A Delsarte–Yudin test of orthogonal simplices with 3 and 4 vertices as a ground state of 1/r² on S⁴

N = 7 classical particles lie on the unit sphere in ℝ⁵, and r is the chord between two. The energy E sums 1/r² over all 21 pairs, and E₀ is its minimum. The candidate is the vertices of regular simplices of 3 and 4 points, centred at 0 in mutually orthogonal subspaces.

Bounds are rounded outwards (lower ones down, upper ones up). Unlike other decimals, differences from a bound (also as percentages) use its printed value, and shares of the slack are rounded so that they add up.

The simplices contain 3 pairs with inner product −1/2 and 6 pairs with inner product −1/3, and the other 12 pairs are orthogonal.

With t = x·y = 1 − r²/2, a pair has f(t) = 1/(2 − 2t). The zonal polynomials of S⁴ are P₁ = t, P₂ = (5t² − 1)/4, P₃ = (7t³ − 3t)/4, P₄ = (21t⁴ − 14t² + 1)/8, P₅ = (33t⁵ − 30t³ + 5t)/8, … Decimals are calculated from unrounded values, and then rounded.
t | partners n (mean) | f | P₂ | P₃ | P₄ | P₅
−1/2 | 6/7 | 1/3 | 1/16 | 5/32 | −19/128 | 7/256
−1/3 | 12/7 | 3/8 | −1/9 | 5/27 | −1/27 | −7/81
0 | 24/7 | 1/2 | −1/4 | 0 | 1/8 | 0
So E/N = ½ Σ n f = 37/28. The candidate's structure factors S_k = 1 + Σ n P_k are S₁ = 0, S₂ = 1/168, S₃ = 209/144, S₄ = 713/576, S₅ = 3025/3456, so it's a 1-design. Any configuration's S_k are sums of squares, and for h = Σ c_k P_k,
2E/N = 7c₀ − h(1) + Σ n (f − h) + Σ_(k≥1) c_k S_k.
A bound needs h ≤ f and c₁, c₂, … ≥ 0.

Interpolating f at its own −1/2, −1/2, −1/3, −1/3, 0, 0 gives Newton coefficients 1/3, 2/9, 1/6, 1/8, 1/8, 1/8, and h = 6329/10080 + (163/224) P₁ + (23/40) P₂ + (1823/5544) P₃ + (8/63) P₄ + (1/33) P₅. It proves E₀/N ≥ 0.9892, and misses the candidate by (c₂S₂ + c₃S₃ + c₄S₄ + c₅S₅)/2 ≈ 0.332.

In an ideal 2-design, the 6 partners would have Σt = −1, Σt² = 2/5. Radau quadrature puts them at −1 and the root of 25t + 3, with weights 0.32, 5.68. The divided differences of f at −1, −3/25, −3/25 are
order 0: 1/4, 25/56, 25/56
order 1: 25/112, 625/1568
order 2: 625/3136
Newton's products expand as
t + 1 = 1 + P₁
(t + 1)(t + 3/25) = 8/25 + (28/25) P₁ + (4/5) P₂
So h = 421/784 + (25/56) P₁ + (125/784) P₂. The slack f − h = (625/3136)(t + 1)(t + 3/25)²/(1 − t) is nonnegative on [−1, 1). Hence E₀/N ≥ (7c₀ − h(1))/2 = (7 × 421/784 − 8/7)/2, and
1.3080 ≤ E₀/N ≤ 1.3215.

These bounds differ by 0.0135, which is 1.5% of the 0.929 saved over random positions. Of the slack, 30.7% comes from t = −1/2, 29.0% from t = −1/3, 36.7% from t = 0 and 3.6% from S₂. The best of 100 numerical descents has the candidate's energy, to 0.01% of the gap, so its optimality is left open here.

Lower degrees give 1.285 (degree 1, contacts at −0.167).